Ising model on the kagome bilayer, with J₁, J₁′, J₂, J₃, J₄ and J₄″

The infinite kagome bilayer consists of the integer points (x, y, z) with z = 0 or 1, and x and y not both even, with metric R² = x² + xy + y² + z². Each site has a spin σ = ±1, and H = Σ J σᵢσⱼ, counting each pair once, with couplings labelled by symmetry class.

class | R² | example | pairs per site
1 | 1 | (1,0,0) to (0,1,0), Δz = 0 | 2
1′ | 1 | (1,0,0) to (1,0,1), Δz = ±1 | 1/2
2 | 2 | (0,1,0) to (1,0,1) | 2
3 | 3 | (−1,0,0) to (0,1,0) | 2
4 | 4 | (−1,0,0) to (0,1,1), Δz = ±1 | 2
4″ | 4 | (−1,0,0) to (1,0,0) | 1

Bound the ground-state energy per site, E₀, for (J₁, J₁′, J₂, J₃, J₄, J₄″) = (5, 1, 1, 2, 3, 2), (6, −6, −3, 1, −1, 3), (10, −3, 5, −2, 4, 1) and (6, 5, 3, 2, −1, 2).

With spatial averages C = ⟨σᵢσⱼ⟩, the energy per site is E = 2J₁C₁ + (1/2)J₁′C₁′ + 2J₂C₂ + 2J₃C₃ + 2J₄C₄ + J₄″C₄″. An inequality that holds in every state of a small cluster can be averaged over all the cluster's symmetry images. That makes it a linear constraint on these moments in any configuration, periodic or not. Below, a, b, c, … are the values on a cluster's sites, in order, and brackets give the classes of their pairs. Each step adds a constraint that the last optimum violates, and minimizes E again. The steps were picked from a wider search, with the final certificate known.

For (5, 1, 1, 2, 3, 2), E = 10C₁ + (1/2)C₁′ + 2C₂ + 4C₃ + 6C₄ + 2C₄″. Term by term, E ≥ −49/2 at the moments (C₁, C₁′, C₂, C₃, C₄, C₄″) = (−1, −1, −1, −1, −1, −1).
On the equilateral triangle a (1,0,0), b (0,1,0), c (1,1,0) [all pairs in class 1], ⟨(a+b+c)²⟩ = 3 + 6C₁ ≥ 1, as the sum is odd, so L₁ = 1 + 3C₁ ≥ 0. It was −2 at the last optimum; now linear programming gives E ≥ −107/6 at (−1/3, −1, −1, −1, −1, −1).
On the triangle a (−1,0,0), b (0,1,0), c (1,−1,1) [ab in class 3; ac, bc in 4], (a+b+c)² ≥ 1 gives L₂ = 1 + C₃ + 2C₄ ≥ 0. It was −2; now E ≥ −71/6 at (−1/3, −1, −1, −1, 0, −1).
On (−1,0,0), (1,0,0), (0,1,1) [bc in 2; ac in 4; ab in 4″], (a+b+c)² ≥ 1 gives L₃ = 1 + C₂ + C₄ + C₄″ ≥ 0. It was −1; now E ≥ −59/6 at (−1/3, −1, −1, −1, 0, 0).
On (1,−1,0), (−1,0,0), (0,1,0) [all pairs in class 3], (a+b+c)² ≥ 1 gives L₄ = 1 + 3C₃ ≥ 0. It was −2; now E ≥ −17/2 at (−1/3, −1, −1, −1/3, −1/3, 1/3).
On (0,−1,0), (1,0,0), (1,0,1) [bc in 1′; ab in 3; ac in 4], (a+b+c)² ≥ 1 gives L₅ = 1 + C₁′ + C₃ + C₄ ≥ 0. It was −2/3; now E ≥ −49/6 at (−1/3, −1/3, −1, −1/3, −1/3, 1/3).
On a (−1,0,0), b (1,0,0), c (−1,1,0), d (0,−1,1), e (0,1,1) [ac in 1; ad, be, ce in 2; bc in 3; ae, bd, cd in 4; ab, de in 4″], ⟨(a+b+c+d+e)²⟩ = 5 + 2C₁ + 6C₂ + 2C₃ + 6C₄ + 4C₄″ ≥ 1, so L₆ = 2 + C₁ + 3C₂ + C₃ + 3C₄ + 2C₄″ ≥ 0. It was −2; now E ≥ −139/18 at (−1/3, −1/3, 5/9, −1/3, −1/3, −1).
On a (0,−1,0), b (−1,0,0), c (1,0,0), d (−1,1,0), e (0,1,0) [ab, bd, ce, de in 1; ac, ad, be, cd in 3; ae, bc in 4″], ⟨(a+b+c+d+e)²⟩ = 5 + 8C₁ + 8C₃ + 4C₄″ ≥ 1, so L₇ = 1 + 2C₁ + 2C₃ + C₄″ ≥ 0. It was −4/3; now E ≥ −7 at (−1/3, −2/3, 2/3, 1/3, −2/3, −1).
On a (1,−1,0), b (−1,0,0), c (0,1,0), d (−1,0,1), e (0,1,1) [bd, ce in 1′; ab, ac, bc, de in 3; ad, ae, be, cd in 4], ⟨(a+b+c+d+e)²⟩ = 5 + 4C₁′ + 8C₃ + 8C₄ ≥ 1, so L₈ = 1 + C₁′ + 2C₃ + 2C₄ ≥ 0. It was −1/3; now E ≥ −41/6 at (−1/3, −1/3, 2/3, 1/3, −2/3, −1).
On a (1,0,0), b (0,1,0), c (1,1,0), d (1,0,1), e (0,1,1) [ab, ac, bc, de in 1; ad, be in 1′; ae, bd, cd, ce in 2], ⟨(a+b+c−d−e)²⟩ = 5 + 8C₁ − 4C₁′ − 8C₂ ≥ 1, so L₉ = 1 + 2C₁ − C₁′ − 2C₂ ≥ 0. It was −2/3; now E ≥ −20/3 at (−1/3, 0, 1/6, 0, −1/2, −1/3).
The certificate is E + 20/3 = (8/3)L₁ + L₂ + (5/6)L₆ + (1/3)L₇ + (3/4)L₈ + (1/4)L₉, in which no term is negative. From above, a search of periodic cells suggests σ = −1 only at (1,−2,0), (3,−2,0), (3,−1,0), (1,0,0), (0,1,0), (2,1,0), (3,1,0), (0,3,0), (1,3,0), (3,3,0), (1,4,0), (2,5,0), (1,−2,1), (3,−2,1), (2,−1,1), (3,0,1), (0,1,1), (1,1,1), (3,1,1), (0,3,1), (1,3,1), (2,3,1), (3,4,1), (1,5,1), with periods (4,0,0), (−4,8,0) (48-site cell). Per cell 64 of 96, 12 of 24, 40 of 96, 48 of 96, 72 of 96 and 32 of 48 pairs are antiparallel, which matches the optimum, so E₀ = −20/3.
Relative to the ordering energy (a uniformly random configuration’s energy minus this one’s), 20/3, the gap went 268%, 168%, 78%, 48%, 28%, 23%, 16%, 5.0%, 2.5%, 0, and dropping one constraint reopens it to 80% (L₁), 7.5% (L₂), 18% (L₆), 2.5% (L₇), 4.5% (L₈) or 2.5% (L₉). For general couplings the multipliers are (2J₁ + 2J₂ − 2J₄″)/3 on L₁, 2J₂ + 2J₃ − J₁′ − 2J₄″ on L₂, (J₁′ − 2J₂ − 4J₃ + 2J₄ + 4J₄″)/6 on L₆, (2J₂ + 4J₃ − J₁′ − 2J₄ − J₄″)/3 on L₇, (3J₁′ − 6J₂ − 4J₃ + 2J₄ + 4J₄″)/4 on L₈ and (J₁′ − 6J₂ − 4J₃ + 2J₄ + 4J₄″)/4 on L₉. Varying J₁′ alone, the proof holds for 0 ≤ J₁′ ≤ 2. Below 0 the structure is beaten by σ = −1 only at (1,0,0), (0,1,0), (1,2,0), (1,0,1), (0,1,1), (1,2,1), with periods (2,0,0), (−2,4,0) (12-site cell), with moments (−1/3, 1, −1/3, −1/3, −1/3, 1/3).

For (6, −6, −3, 1, −1, 3), E = 12C₁ − 3C₁′ − 6C₂ + 2C₃ − 2C₄ + 3C₄″. With L₁ to L₉, E ≥ −28/3 at (−1/3, 1, −1/3, 1/3, 1, −1).
On the sites of L₅, (a+b−c)² ≥ 1 gives L₁₀ = 1 − C₁′ + C₃ − C₄ ≥ 0. It was −2/3, but (−1/3, 1/3, 0, 1/3, 1, −1) still reaches −28/3.
On the sites of L₃, (a+b−c)² ≥ 1 gives L₁₁ = 1 − C₂ − C₄ + C₄″ ≥ 0. It was −1; now E ≥ −8 at (−1/3, 1, −1/3, 1/3, 1/3, −1).
The certificate is E + 8 = 2L₁ + (2/3)L₇ + (7/3)L₉ + (2/3)L₁₀ + (4/3)L₁₁ + (1 + C₄″). Take σ = −1 only at (1,0,0), (0,1,0), (2,1,0), (1,2,0), (1,3,0), (3,3,0), (1,0,1), (0,1,1), (2,1,1), (1,2,1), (1,3,1), (3,3,1), with periods (4,0,0), (0,4,0) (24-site cell). Per cell 32 of 48, 0 of 12, 32 of 48, 16 of 48, 16 of 48 and 24 of 24 pairs are antiparallel, which matches the optimum, so E₀ = −8.
Relative to the ordering energy, 8, the gap went 17%, 17%, 0, and dropping one constraint reopens it to 50% (L₁), 8.3% (L₇), 67% (L₉) or 17% (L₁₁). Dropping just L₁₀ costs nothing. As C₁′ = 1 + (1/3)L₇ − (1/3)L₉ − (2/3)L₁₀ + (2/3)L₁₁ − (1 + C₄″), and C₁′ ≤ 1 always, any configuration within ε of E₀ has 1 − ε ≤ C₁′ ≤ 1.

For (10, −3, 5, −2, 4, 1), E = 20C₁ − (3/2)C₁′ + 10C₂ − 4C₃ + 8C₄ + C₄″. With L₁ to L₁₁, E ≥ −461/18 at (−1/3, 1, −1, 1, −5/9, 1).
On (−1,1,0), (0,1,0), (1,0,1) [ab in 1; bc in 2; ac in 4], (a+b+c)² ≥ 1 gives L₁₂ = 1 + C₁ + C₂ + C₄ ≥ 0. It was −8/9; now E ≥ −119/6 at (−1/3, 1, −1, 1, 1/3, −1/3).
On (1,0,0), (0,1,0), (1,1,1) [ab in 1; ac, bc in 2], (a+b+c)² ≥ 1 gives L₁₃ = 1 + C₁ + 2C₂ ≥ 0. It was −4/3; now E ≥ −37/2 at (−1/3, 1, −1/3, 1, −1/3, −1/3).
On the sites of L₅, (a−b+c)² ≥ 1 gives L₁₄ = 1 − C₁′ − C₃ + C₄ ≥ 0. It was −4/3; now E ≥ −33/2 at (−1/3, −1/3, −1/3, 1, −1/3, −1/3).
On the sites of L₉, ⟨(a+b+c+d+e)²⟩ = 5 + 8C₁ + 4C₁′ + 8C₂ ≥ 1, so L₁₅ = 1 + 2C₁ + C₁′ + 2C₂ ≥ 0. It was −2/3; now E ≥ −29/2 at (−1/3, 1/3, −1/3, 1/3, −1/3, 0).
On a (1,−1,0), b (1,0,0), c (−1,1,0), d (0,1,0), e (1,1,0), f (1,0,1), g (0,1,1), add these lines, whose means follow the arrows:
  ab + be + cd + de + fg → 5C₁
  bg + df + ef + eg → 4C₂
  −(ad + bc) → −2C₃
  ag + cf → 2C₄
  −ac → −C₄″
Over 2⁷ states the least sum is −4, so L₁₆ = 4 + 5C₁ + 4C₂ − 2C₃ + 2C₄ − C₄″ ≥ 0. It was −1/3; now E ≥ −85/6 at (−1/3, 1/3, −1/3, 1/2, −1/6, −1/3).
The certificate is E + 85/6 = (11/3)L₁ + L₆ + 3L₁₄ + (3/2)L₁₅ + L₁₆. Take σ = −1 only where 2x − 2y + z ≡ 0, 2, 5 mod 6 (18-site cell). Per cell 24 of 36, 9 of 9, 12 of 36, 0 of 36, 36 of 36 and 12 of 18 pairs are antiparallel, and the moments are (−1/3, −1, 1/3, 1, −1, −1/3), so E₀ = −85/6.
Relative to the ordering energy, 85/6, the gap went 81%, 40%, 31%, 16%, 2.4%, 0, and dropping one constraint reopens it to 13% (L₁), 4.7% (L₆), 9.9% (L₁₄), 1.4% (L₁₅) or 2.4% (L₁₆). The simpler choice of σ = −1 only at (1,0,0), (0,1,0), (1,2,0), (1,0,1), (0,1,1), (1,2,1), with periods (2,0,0), (−2,4,0) (12-site cell) has moments (−1/3, 1, −1/3, −1/3, −1/3, 1/3), so the certificate's nonzero terms are L₁₅ = 2/3 and L₁₆ = 2/3, and it lies (3/2)·(2/3) + 2/3 = 5/3 above the lower bound.

For (6, 5, 3, 2, −1, 2), E = 12C₁ + (5/2)C₁′ + 6C₂ + 4C₃ − 2C₄ + 2C₄″. With L₁ to L₁₆, E ≥ −137/18 at (−1/3, −1/9, −1/9, −1/9, 1, −1/9).
On the sites of L₂, (a+b−c)² ≥ 1 gives L₁₇ = 1 + C₃ − 2C₄ ≥ 0. It was −10/9; now E ≥ −211/30 at (−1/3, 1/3, −1/3, 1/5, 3/5, −11/15).
On the sites of L₈, ⟨(a+b+c−d−e)²⟩ = 5 − 4C₁′ + 8C₃ − 8C₄ ≥ 1, so L₁₈ = 1 − C₁′ + 2C₃ − 2C₄ ≥ 0. It was −2/15; now E ≥ −125/18 at (−1/3, 1/3, −1/3, 2/9, 5/9, −7/9).
On a (0,−1,0), b (1,−1,0), c (−1,0,0), d (1,0,0), e (−1,1,0), f (0,1,0), g (1,1,0), k (1,0,1), l (0,1,1), add:
  4df + 2(ab + ac + bd + ce + dg + ef + fg) → 18C₁
  2(gk + gl) − (bk + el) → 2C₂
  3(ad + cf) + 2(ae + bc + bf + de) → 14C₃
  −(bl + ek) − 2(ak + cl) → −6C₄
  3(af + cd) + 2be → 8C₄″
Over 2⁹ states the least sum is −12, so L₁₉ = 6 + 9C₁ + C₂ + 7C₃ − 3C₄ + 4C₄″ ≥ 0. It was −5/9; now E ≥ −20/3 at (−1/3, 0, −1/6, 0, 1/2, −1/3).
The certificate is E + 20/3 = (2/3)L₁ + (11/4)L₁₅ + (1/4)L₁₈ + (1/2)L₁₉. Take σ = −1 only at (1,−2,0), (3,−1,0), (1,0,0), (3,0,0), (0,1,0), (1,2,0), (1,3,0), (2,3,0), (3,3,0), (0,5,0), (2,5,0), (3,5,0), (1,−2,1), (1,−1,1), (2,−1,1), (3,−1,1), (0,1,1), (2,1,1), (3,1,1), (1,2,1), (3,3,1), (1,4,1), (3,4,1), (0,5,1), with periods (4,0,0), (−4,8,0) (48-site cell). Per cell 64 of 96, 12 of 24, 56 of 96, 48 of 96, 24 of 96 and 32 of 48 pairs are antiparallel, which matches the optimum, so E₀ = −20/3.
Relative to the ordering energy, 20/3, the gap went 14%, 5.5%, 4.2%, 0, and dropping one constraint reopens it to 5.0% (L₁), 52% (L₁₅), 1.5% (L₁₈) or 4.2% (L₁₉). For general couplings the multipliers are (2J₁ − 2J₂ − 2J₄″)/3 on L₁, (2J₁′ − 4J₂ + 8J₃ + 4J₄ − 5J₄″)/3 on L₇, (J₁′ + 10J₂ + 4J₃ + 2J₄ − 4J₄″)/12 on L₁₅, (2J₁′ − 4J₂ + 2J₃ − 2J₄ − 2J₄″)/3 on L₁₇, (10J₂ + 4J₃ + 2J₄ − 5J₁′ − 4J₄″)/12 on L₁₈ and (2J₂ + 4J₄″ − J₁′ − 4J₃ − 2J₄)/6 on L₁₉. Varying J₄″ alone, the proof holds for 5/4 ≤ J₄″ ≤ 2. Below 5/4 the structure is beaten by σ = −1 only at (0,1,0), (0,3,0), (1,3,0), (1,0,1), (0,1,1), (1,2,1), with periods (2,0,0), (−2,4,0) (12-site cell), with moments (−1/3, −1/3, 0, −1/3, 1/3, 1/3).

The searches whose results were kept took 1 s.